Casimir bounds for Cu₁₂ as a 12-site fragment of the triangular lattice

All 12 sites are Cu²⁺ (s = 1/2). H = Σ J Sᵢ·Sⱼ over 21 bonds (model values, cm⁻¹):
J = 60 on 1–2, 4–6, 6–7, 6–8, 10–11
J = 40 on 1–4, 2–4, 4–5, 4–7, 5–7, 7–8, 7–9, 8–9, 8–10, 8–11
J = 20 on 2–3, 2–5, 3–5, 9–11, 9–12, 11–12
Bound E₀, the lowest of its 4096 energies, by splitting H into solvable pieces.

Bounds are rounded outwards (lower ones down, upper ones up). Gaps, the slack and its shares come from the printed numbers.

If H is a sum of pieces, E₀ is at least the sum of their lowest eigenvalues. S(A) sums the spins on the sites A, so S(A)² = Σ s(s+1) + 2Σ Sᵢ·Sⱼ. Two such spins of sizes a and b, coupled to c (written a ⊗ b → c), have S(A)·S(B) = [c(c+1) − a(a+1) − b(b+1)]/2. Images are under (1 10)(2 11)(3 12)(4 8)(5 9).

Minimizing each bond, E₀ ≥ −5×60×(1/2)×(1/2 + 1) − 10×40×(1/2)×(1/2 + 1) − 6×20×(1/2)×(1/2 + 1) = −615. That would need S₄·S(1,2,5,6,7) = −5×0.75 = −3.75, below its minimum −1.75.

A star is a site with some of its neighbours. A linear program shares the couplings among stars:
  20 S₇·S(4,5,6,8,9) ≥ −20×(1/2)×(5/2 + 1) = −35
  20 S₂·S(1,3,4,5) ≥ −20×(1/2)×(2 + 1) = −30; likewise S₁₁·S(8,9,10,12)
  20 S₄·S(2,5,6,7) ≥ −20×(1/2)×(2 + 1) = −30; likewise S₈·S(6,7,9,11)
  20 S₅·S(3,4,7) ≥ −20×(1/2)×(3/2 + 1) = −25; likewise S₉·S(7,8,12)
  40 S₆·S(4,7,8) ≥ −40×(1/2)×(3/2 + 1) = −50
  40 S₁·S(2,4) ≥ −40×(1/2)×(1 + 1) = −40; likewise S₁₀·S(8,11)
Pairs in several pieces get their full J: 40 + 20 = 60 on 1–2, 4–6, 6–7; 2×20 = 40 on 2–4, 4–5, 4–7, 5–7 (and pairs equivalent by symmetry). So E₀ ≥ −35 − 2×30 − 2×30 − 2×25 − 50 − 2×40 = −335. No weights do better: ⟨Sᵢ·Sⱼ⟩ = −0.75 on 1–2, 3–5, 9–12, 10–11; −0.25 on 1–4, 2–3, 2–4, 2–5, 4–5, 5–7, 6–7, 7–9, 8–9, 8–10, 8–11, 9–11, 11–12; −0.5 on 4–6, 4–7, 6–8, 7–8 obeys all such inequalities at this energy. But it makes S(1,2,4)² = 2.25 + 2×(−0.75 − 2×0.25) = −0.25, below its minimum 0.75.

Adding triangles:
  60 S₆·S(4,7,8) ≥ −60×(1/2)×(3/2 + 1) = −75
  20 S(1,2,4)² ≥ 20×(1/2)×(3/2) = 15; likewise S(8,10,11)²
  10 S(2,3,5)² ≥ 10×(1/2)×(3/2) = 7.5; likewise S(9,11,12)²
  20 S(4,5,7)² ≥ 20×(1/2)×(3/2) = 15; likewise S(7,8,9)²
  20 S₁·S₂ ≥ −20×(1/2)×(1/2 + 1) = −15; likewise S₁₀·S₁₁
Pairs in several pieces get their full J: 40 + 20 = 60 on 1–2 (and pairs equivalent by symmetry). Subtract the squares' s(s+1) terms, 300×0.75 = 225. So E₀ ≥ −75 + 2×15 + 2×7.5 + 2×15 − 2×15 − 225 = −255. Bicliques such as S(1,5)·S(2,4) gain nothing.

S(A)², S(B)² and S(A)·S(B) commute, so mixed pieces are solvable too, bonded or not:
  20 S₂·S(1,3,5) + 3.3 S(1,3,5)² is least at 1/2 ⊗ 3/2 → 1: 20×(−1.25) + 3.3×3.75 = −12.625 [2 images]
  13.4 S₅·S(3,4,7) ≥ −13.4×(1/2)×(3/2 + 1) = −16.75; likewise S₉·S(7,8,12)
  60 S₆·S(4,7,8) + 6.7 S(4,7,8)² is least at 1/2 ⊗ 3/2 → 1: 60×(−1.25) + 6.7×3.75 = −49.875
  20 S(1,2,4)² ≥ 20×(1/2)×(3/2) = 15; likewise S(8,10,11)²
  13.3 S(4,5,7)² ≥ 13.3×(1/2)×(3/2) = 9.975; likewise S(7,8,9)²
  −6.6 S₁·S₃ ≥ −6.6×(1/2)×(1/2) = −1.65; likewise S₁₀·S₁₂
  −6.6 S₁·S₅ ≥ −6.6×(1/2)×(1/2) = −1.65; likewise S₉·S₁₀
  −13.4 S₄·S₈ ≥ −13.4×(1/2)×(1/2) = −3.35
Pairs in several pieces get their full J: 40 + 20 = 60 on 1–2; 6.6 − 6.6 = 0 on 1–3, 1–5; 13.4 + 6.6 = 20 on 3–5; 26.6 + 13.4 = 40 on 4–5, 4–7, 5–7; 13.4 − 13.4 = 0 on 4–8 (and pairs equivalent by symmetry). Subtract the squares' s(s+1) terms, 239.7×0.75 = 179.775. So E₀ ≥ −2×12.625 − 2×16.75 − 49.875 + 2×15 + 2×9.975 − 2×1.65 − 2×1.65 − 3.35 − 179.775 = −248.4.

Any state's mean energy bounds E₀ from above. A collinear state with 2, 5, 6, 9, 10 down frustrates 1–4, 2–5, 4–7, 7–8, 8–11, 11–12 and gives −5×15 − 6×10 − 4×5 + 2×5 + 4×10 = −105. In a coupled state Sᵢ acts as gᵢS(A) (projection theorem), with g = 1 at first. Joining A to B adds the energy K times the product S(A)·S(B), where K = Σ J gᵢgⱼ over the bonds between them:
  Align S(4,7) to 1: g = 1/2, inner bonds 40×0.25 = 10.
  Align S(6,9) to 1: g = 1/2.
  S₁ with S₂, 1/2 ⊗ 1/2 → 0: product (0 − 0.75 − 0.75)/2 = −0.75, K = 60, energy −45.
  S₃ with S₁₂, 1/2 ⊗ 1/2 → 0: product (0 − 0.75 − 0.75)/2 = −0.75, K = 0, energy 0.
  S(4,7) with S₅, 1 ⊗ 1/2 → 1/2: product (0.75 − 2 − 0.75)/2 = −1, K = 2×40×(1/2) = 40, energy −40; g scales by (2 − 1)/0.75 = 4/3 and −1/3.
  S(4,5,7) with S(6,9), 1/2 ⊗ 1 → 1/2: product (0.75 − 0.75 − 2)/2 = −1, K = 2×60×(1/2)×(2/3) + 40×(1/2)×(2/3) = 160/3, energy −160/3; g scales by (0.75 − 1)/0.75 = −1/3 and 4/3.
  S₁₀ with S₁₁, 1/2 ⊗ 1/2 → 0: product (0 − 0.75 − 0.75)/2 = −0.75, K = 60, energy −45.
  S(4,5,6,7,9) with S₈, 1/2 ⊗ 1/2 → 0: product (0 − 0.75 − 0.75)/2 = −0.75, K = 60×(2/3) + 40×(−2/9) + 40×(2/3) = 520/9, energy −130/3.
So E₀ ≤ 10 − 2×45 − 40 − 160/3 − 130/3 = −650/3, with S = 0.

method | certified E₀ | relative gap to −229.25
21 bonds | ≥ −615.00 | 168%
+ 130 stars | ≥ −335.00 | 46%
+ 10 triangles | ≥ −255.00 | 11%
+ 9 bicliques | ≥ −255.00 | 11%
14 pieces as above | ≥ −248.40 | 8.4%
best mixed pieces found on pairs, ≤ 6 connected sites, stars or bicliques (0.4 s) | ≥ −243.58 | 6.3%
SDP, ⟨O†O⟩ ≥ 0 for O linear in the spins (36 moments, <0.1 s) | ≥ −348.09 | 52%
SDP, O quadratic (796 moments, 0.5 s) | ≥ −230.67 | 0.62%
collinear | ≤ −105.00 | 54%
coupled | ≤ −216.66 | 5.5%
diagonalization (blocks ≤ 297, <0.1 s) | −229.26 to −229.25 | 0

Uncertified ⟨Sᵢ·Sⱼ⟩, averaged over images, in the ground state (coupled state in brackets): −0.715 (−0.750) on 1–2, −0.059 (0.000) on 1–4, −0.122 (0.000) on 2–3, 0.038 (0.000) on 2–4, −0.070 (0.000) on 2–5, −0.185 (0.000) on 3–5, −0.524 (−0.500) on 4–5, −0.391 (−0.417) on 4–6, 0.222 (0.208) on 4–7, −0.383 (−0.417) on 5–7, −0.416 (−0.333) on 6–7. The last split's slack, −229.25 + 248.4 = 19.15, divides among its pieces by how far their means in that state (from unrounded correlations) exceed their minima:
piece | mean | minimum | share with images
13.4 S₅·S(3,4,7) | −14.63 | −16.75 | 22%
20 S₂·S(1,3,5) + 3.3 S(1,3,5)² | −10.9 | −12.625 | 18%
13.3 S(4,5,7)² | 11.7 | 9.975 | 18%
−6.6 S₁·S₅ | −0.46 | −1.65 | 12%
−6.6 S₁·S₃ | −0.6 | −1.65 | 11%
60 S₆·S(4,7,8) + 6.7 S(4,7,8)² | −48.7 | −49.875 | 6%
−13.4 S₄·S₈ | −2.2 | −3.35 | 6%
20 S(1,2,4)² | 15.57 | 15 | 6%
Rounding makes the shares total 99%.

Diagonalization finds S = 1 for the ground state, not the coupled state's 0. It puts other total spins, led by 0, above −228.14, so at least 1.11 cm⁻¹ higher.